A sum of squares for a Heisenberg magnet on a wheel with five spokes

Site i has spin sᵢ and spin vector Sᵢ (ħ = 1). Enclose the lowest eigenvalue E₀ of
  H = 3S₁·S₂ + 3S₁·S₅ + 4S₁·S₆ + 3S₂·S₃ + 4S₂·S₆ + 3S₃·S₄ + 4S₃·S₆ + 3S₄·S₅ + 4S₄·S₆ + 4S₅·S₆, with all spins 1/2

Bounds are rounded outwards (lower ones down, upper ones up). Percentages come from the rounded numbers as printed.

The aim is to write the energy as a constant plus squares A†A, whose means cannot be negative. Write [i j] for 4Sᵢ·Sⱼ. For spins ½, [i j]² = 3 − 2[i j] and [i j][j k] + [j k][i j] = 2[i k]. H is unchanged by the site permutations (1 2 3 4 5) and (1 2)(3 5). Average the ground state over the group that these generate, and write ≃ between operators that then have equal means. Let K = 4H ≃ 15[1 2] + 20[1 6], and take
  A₁ = 6[1 3] + 3[1 4] + [2 3] − [2 5] + 3[3 5] + [3 6]
    A₁² = 171 − 72[1 3] + 36[3 4] + 12[1 2] − 12[1 3][2 5] + 36[1 5] + 12[1 6] − 18[1 4] + 6[1 4][2 3] − 6[1 4][2 5] + 18[1 4][3 5] + 6[1 4][3 6] − 8[2 3] − 20[3 5] + 4[2 5] + 2[2 6] − 2[2 5][3 6] + 6[5 6] − 2[3 6] ≃ 171 − 106[1 3] + 76[1 2] + 18[1 6] + 6[1 4][2 3] + 4[1 4][2 6]
  A₂ = 3 + [1 6] + [2 6] + [3 6] + [4 6] + [5 6]
    A₂² = 24 + 4[1 6] + 4[2 6] + 4[3 6] + 4[4 6] + 4[5 6] + 2[1 2] + 2[1 3] + 2[1 4] + 2[1 5] + 2[2 3] + 2[2 4] + 2[2 5] + 2[3 4] + 2[3 5] + 2[4 5] ≃ 24 + 20[1 6] + 10[1 2] + 10[1 3]
  A₃ = 10 − 2[1 3] − 2[1 4] + 2[3 4] + 2[4 5] + [4 6]
    A₃² = 151 − 56[1 3] − 56[1 4] + 40[3 4] + 32[4 5] + 18[4 6] − 8[1 3][4 5] − 4[1 3][4 6] − 8[1 5] − 4[1 6] + 8[3 5] + 4[3 6] + 4[5 6] ≃ 151 − 104[1 3] + 64[1 2] + 22[1 6] − 8[1 4][2 3] − 4[1 4][2 6]
Let W = A₁² + 22A₂² + A₃², and compare it with the energy term by term:
operator | coefficient in W | in 24K
[1 2] | 76 + 22·10 + 64 = 360 | 360
[1 6] | 18 + 22·20 + 22 = 480 | 480
[1 3] | −106 + 22·10 − 104 = 10 | 0
[1 4][2 3] | 6 − 8 = −2 | 0
[1 4][2 6] | 4 − 4 = 0 | 0
1 | 171 + 22·24 + 151 = 850 | 0
So 24K ≃ W − 850 − 10[1 3] + 2[1 4][2 3]. As ⟨W⟩ ≥ 0 and each bracket is −3 or 1, 4E₀ ≥ (−850 − 10 − 6)/24 = −433/12 ≥ −36.0834.

For an upper bound, take −2a + 3b − c, where a = (1,2)(3,4)(5,6), b = (1,2)(3,6)(4,5), c = (1,4)(2,6)(3,5) are products of singlets (↑↓ − ↓↑)/√2. Between two of them, Sᵢ·Sⱼ is −3/4 or 3/4 times the overlap if their bonds link i to j in an odd or even number of steps, and otherwise 0. So
  ⟨a|H|a⟩ = (3/4)(−3 − 3 − 4) = −15/2
  ⟨a|b⟩ = −1/2, ⟨a|H|b⟩ = (−3/8)(−3 − 3 − 4 − 3 + 4 − 4) = 39/8
  ⟨a|c⟩ = 1/4, ⟨a|H|c⟩ = (3/16)(−3 − 3 + 4 − 3 − 4 − 3 + 4 + 3 − 4 − 4) = −39/16
  ⟨b|H|b⟩ = (3/4)(−3 − 4 − 3) = −15/2
  ⟨b|c⟩ = 1/4, ⟨b|H|c⟩ = (3/16)(−3 + 3 + 4 + 3 − 4 + 3 − 4 − 3 − 4 + 4) = −3/16
  ⟨c|H|c⟩ = (3/4)(−4) = −3
and ⟨H⟩ = [4·(−15/2) − 12·(39/8) + 4·(−39/16) + 9·(−15/2) − 6·(−3/16) − 3]/[4 − 12·(−1/2) + 4·(1/4) + 9 − 6·(1/4) + 1] = −447/52 ≤ −8.5961.

Hence −9.0209 ≤ E₀ ≤ −8.5961, a gap of 4.9% of the trial energy's depth below the spectrum's mean (at 0). Numerically (uncertified) E₀ ≈ −8.6041, so the lower bound has 98% of the slack.